Two equal rooms joined by one door

The hard box 0 < x < 24, 0 < y < 12 has a thin hard wall at x = 12, open for 0 < y < 11. Bound the lowest levels of the continuum −∇².

Bounds, including those on the lowest level's shift, are rounded outwards (lower ones down, upper ones up). Gaps and the shift come from the printed numbers.

Without the wall, the first levels are 5π²/576 = 0.08567 and π²/72 = 0.13708. With the door shut, the first is π²/72 = 0.13708. At energy E, the mode sin qy with q = mπ/12 has κ = √(q² − E), and with unit value at the wall and zero at both ends, its slope drops there by D = 2κ coth 12κ.

Weinstein's method lowers the levels by relaxing ψ = 0 on the wall to the single condition ∫gψ dy = 0. Take g = 6 on (11, 11.25) and 1 on (11.25, 12), so that G = ∫g sin qy dy = [6 cos(11q) − 5 cos(45q/4) − cos(12q)]/q. At E = 0.087:

m | κ | D | G | G²/D ≤
1 | 0.13587i | −0.01623 | 0.4139 | −10.55
2 | 0.4326 | 0.8653 | −0.808 | 0.76
3 | 0.7279 | 1.456 | 1.165 | 0.94
4 | 1.005 | 2.010 | −1.466 | 1.07
5 | 1.2753 | 2.551 | 1.700 | 1.14
6 | 1.543 | 3.086 | −1.855 | 1.12
7 | 1.8087 | 3.617 | 1.925 | 1.03
8 | 2.0735 | 4.147 | −1.910 | 0.88
9 | 2.3377 | 4.675 | 1.811 | 0.71
10 | 2.6013 | 5.203 | −1.636 | 0.52

The later terms add at most 2.24, for a total of at most −0.14. A negative total means that the constraint removes the one level below E, so λ₁ ≥ 0.087. From above, let ψ solve −∇²ψ = Eψ in each room. Across the door it is piecewise linear, with 0 at the ends and 3 at 5.5 and 1 at 10.5. Its transform is F = [52/55 sin(11q/2) + 8/5 sin(21q/2) − 2 sin(11q)]/q². At E = 0.0888:

m | κ | D | F | F²D ≤
1 | 0.1423414i | −0.039335 | 15.0575 | −8.918
2 | 0.4305 | 0.8611 | 0.4134 | 0.148
3 | 0.7267 | 1.453 | −1.3123 | 2.503
4 | 1.004 | 2.008 | −0.3107 | 0.194
5 | 1.2746 | 2.549 | 0.173 | 0.077
6 | 1.5423 | 3.085 | 0.623 | 1.198
7 | 1.808 | 3.616 | −0.5643 | 1.152
8 | 2.073 | 4.146 | 0.208 | 0.180
9 | 2.3373 | 4.675 | −0.300 | 0.421
10 | 2.601 | 5.202 | 0.4442 | 1.027

The later terms add at most 1.968, for a total of at most −0.05. This has the sign of ∫|∇ψ|² − Eψ², so λ₁ ≤ 0.0888. With several functions of each kind the sums become matrices, whose negative eigenvalues count the levels. The first row below starts afresh, with a constant g on each piece of wall and a single hat function in each door, and later rows subdivide these, most finely near the wall's tips. Levels that the first row already fixes to within 0.05% are left out.

functions g, ψ | λ₁ | λ₃ | λ₄ | λ₁'s gap/shift | time
1, 1 | 0.0867 to 0.0910 | 0.2237 to 0.2272 | 0.295 to 0.343 | 8.6% | 90 ms
3, 3 | 0.0870 to 0.0888 | 0.2240 to 0.2258 | 0.296 to 0.329 | 3.6% | 90 ms
6, 7 | 0.08709 to 0.08733 | 0.2240 to 0.2243 | 0.2965 to 0.2994 | 0.48% | 0.1 s
13, 15 | 0.087115 to 0.087143 | 0.2240 to 0.2242 | 0.2965 to 0.2970 | 0.056% | 0.2 s

The shift of λ₁ from the shut room is 0.04993 to 0.04997, and the table divides by the first. This shift is also the splitting from the lowest odd state, since that ignores the door.